Ground-state bootstrap of two coupled Kerr oscillators with three-photon driving

Bosonic modes a and b have, with no cut-off on the number of quanta,
  H = a†²a² + 2a†a − (a†³ + a³) + b†²b² − 2b†b + 2(a†b + b†a).
Bound its lowest eigenvalue E₀ on both sides.

Bounds, including derived ones, are rounded outwards (lower ones down, upper ones up). Widths and growth factors come from the printed numbers.

H conserves a†a + b†b modulo 3. Means are taken in a ground state, averaged over all phase rotations that fix H and complex conjugation, so they are real. The equations of motion are
  [a, H] = 2a†a² − 3a†² + 2a + 2b
  [b, H] = 2b†b² + 2a − 2b
Stationarity, ⟨[O, H]⟩ = 0, gives
  O = a†b: −2⟨a†b†a²⟩ + 2⟨b†²ab⟩ + 3⟨a²b⟩ + 2⟨a†a⟩ − 4⟨b†a⟩ − 2⟨b†b⟩ = 0
  O = a³: 6⟨a†a⁴⟩ − 9⟨a†²a²⟩ + 12⟨a³⟩ + 6⟨a²b⟩ − 18⟨a†a⟩ − 6 = 0
No operator lowers the ground energy, so ⟨O†[H, O]⟩ ≥ 0:
  O = a: −2⟨a†²a²⟩ + 3⟨a³⟩ − 2⟨a†a⟩ − 2⟨b†a⟩ ≥ 0
  O = a†: 2⟨a†²a²⟩ − 3⟨a³⟩ + 6⟨a†a⟩ + 2⟨b†a⟩ + 2 ≥ 0
  O = b: −2⟨b†²b²⟩ − 2⟨b†a⟩ + 2⟨b†b⟩ ≥ 0
  O = b†: 2⟨b†²b²⟩ + 2⟨b†a⟩ + 2⟨b†b⟩ − 2 ≥ 0
  O = a†a: 9⟨a³⟩ − 2⟨b†a⟩ ≥ 0
  O = a†b: 2⟨a†²b†a²b⟩ − 2⟨a†b†²ab²⟩ − 3⟨b†a³b⟩ − 2⟨a†b†a²⟩ + 8⟨a†b†ab⟩ + 2⟨b†²ab⟩ − 2⟨b†²b²⟩ − 2⟨b†a⟩ + 4⟨b†b⟩ ≥ 0

For a short certificate, H equals −8.7 + Σ v†Gv, where the positive pivots of G's Gaussian elimination show that it is a sum of squares:
  v = (b†b, b†a, a†b, a†a, 1), G = [1, 0.377, −0.377, −0.29745, −1.6462; 0.377, 0.308, 0, −0.1595, 0.265; −0.377, 0, 0.269, 0.0741, 1.3859; −0.29745, −0.1595, 0.0741, 0.107, 0.2275; −1.6462, 0.265, 1.3859, 0.2275, 7.5466], pivots ≈ 1.0, 0.17, 0.0051, 0.0037, 0.058
    v†Gv = 0.107a†²a² − 0.0854(a†²ab + a†b†a²) − 0.0179a†b†ab + b†²b² + 0.87a†a + 2.102(a†b + b†a) − 2.0234b†b + 7.5466
  v = (ab, a², b†, a†), G = [0.0179, 0.0854, 0, −0.0923; 0.0854, 0.893, 0.0923, −1; 0, 0.0923, 0.0234, −0.102; −0.0923, −1, −0.102, 1.13], pivots ≈ 0.018, 0.49, 0.0059, 0.0058
    v†Gv = 0.893a†²a² + 0.0854(a†²ab + a†b†a²) + 0.0179a†b†ab − (a†³ + a³) + 1.13a†a − 0.102(a†b + b†a) + 0.0234b†b + 1.1534
So E₀ ≥ −8.7.

By themselves, squares O†O with O above degree 2 add nothing, since their leading terms can't cancel. They count in the rows that impose both ⟨O†O⟩ ≥ 0 and ⟨O†[H, O]⟩ ≥ 0. The table has the least and greatest ⟨H⟩ that the constraints allow, for all O up to a degree, from exactly checked semidefinite duals. The width between them is relative to 1.54, the best upper bound's gain over the best coherent state, whose energy is about −5.679.

constraints | free moments | lower | upper | width | seconds
squares only | 13 | −8.54 | none | — | 0.03
both, degree 2 | 21 | −8.54 | −1.71 | 4.4 | 0.08
both, degree 3 | 52 | −7.53 | −5.57 | 1.3 | 0.3
both, degree 4 | 93 | −7.246 | −6.97 | 0.18 | 2
both, degree 5 | 145 | −7.2218951 | −7.133 | 0.058 | 14
both, degree 6 | 228 | −7.22189298 | −7.2218891 | 2.5×10⁻⁶ | 150

A trial state with 30 oscillator states a mode gives E₀ ≤ −7.22189297. With constraints left out at degree 4, each bound's distance from the opposite end of the best interval, [−7.22189298, −7.22189297], grows by the factor in brackets:

restriction | lower | upper
O above degree 2 only annihilates | −7.70 (×20) | −2.10 (×20)
O above degree 2 has at most one creation operator | −7.33 (×4.5) | −4.94 (×9.1)
no O above degree 2 mixes modes | −7.40 (×7.4) | −4.14 (×12)
⟨O†[H, O]⟩ ≥ 0 only to degree 3, stationarity kept | −7.260 (×1.6) | −6.74 (×1.9)
⟨O†O⟩ only to degree 3 | −7.37 (×6.1) | −6.54 (×2.7)

With ⟨H⟩ at most the trial state's energy, the constraints bound other means, beside uncertified values.

mean of | certified at degree 4 | an optimum with squares only
a†a | [1.94, 2.10] | 2.59
b†b | [2.19, 2.37] | 2.42
a†²a² | [4.81, 5.22] | 5.93
a†b + b†a | [−4.20, −3.88] | −4.92
a†b†ab | [4.04, 4.63] | 5.82

The best coherent state, rounded to a = −0.7 − 1.3i and b = 0.7 + 1.2i, gives E₀ ≤ −5.634. The ratio ⟨a†²a²⟩/⟨a†a⟩² is in [1.09, 1.39], so the quanta are bunched.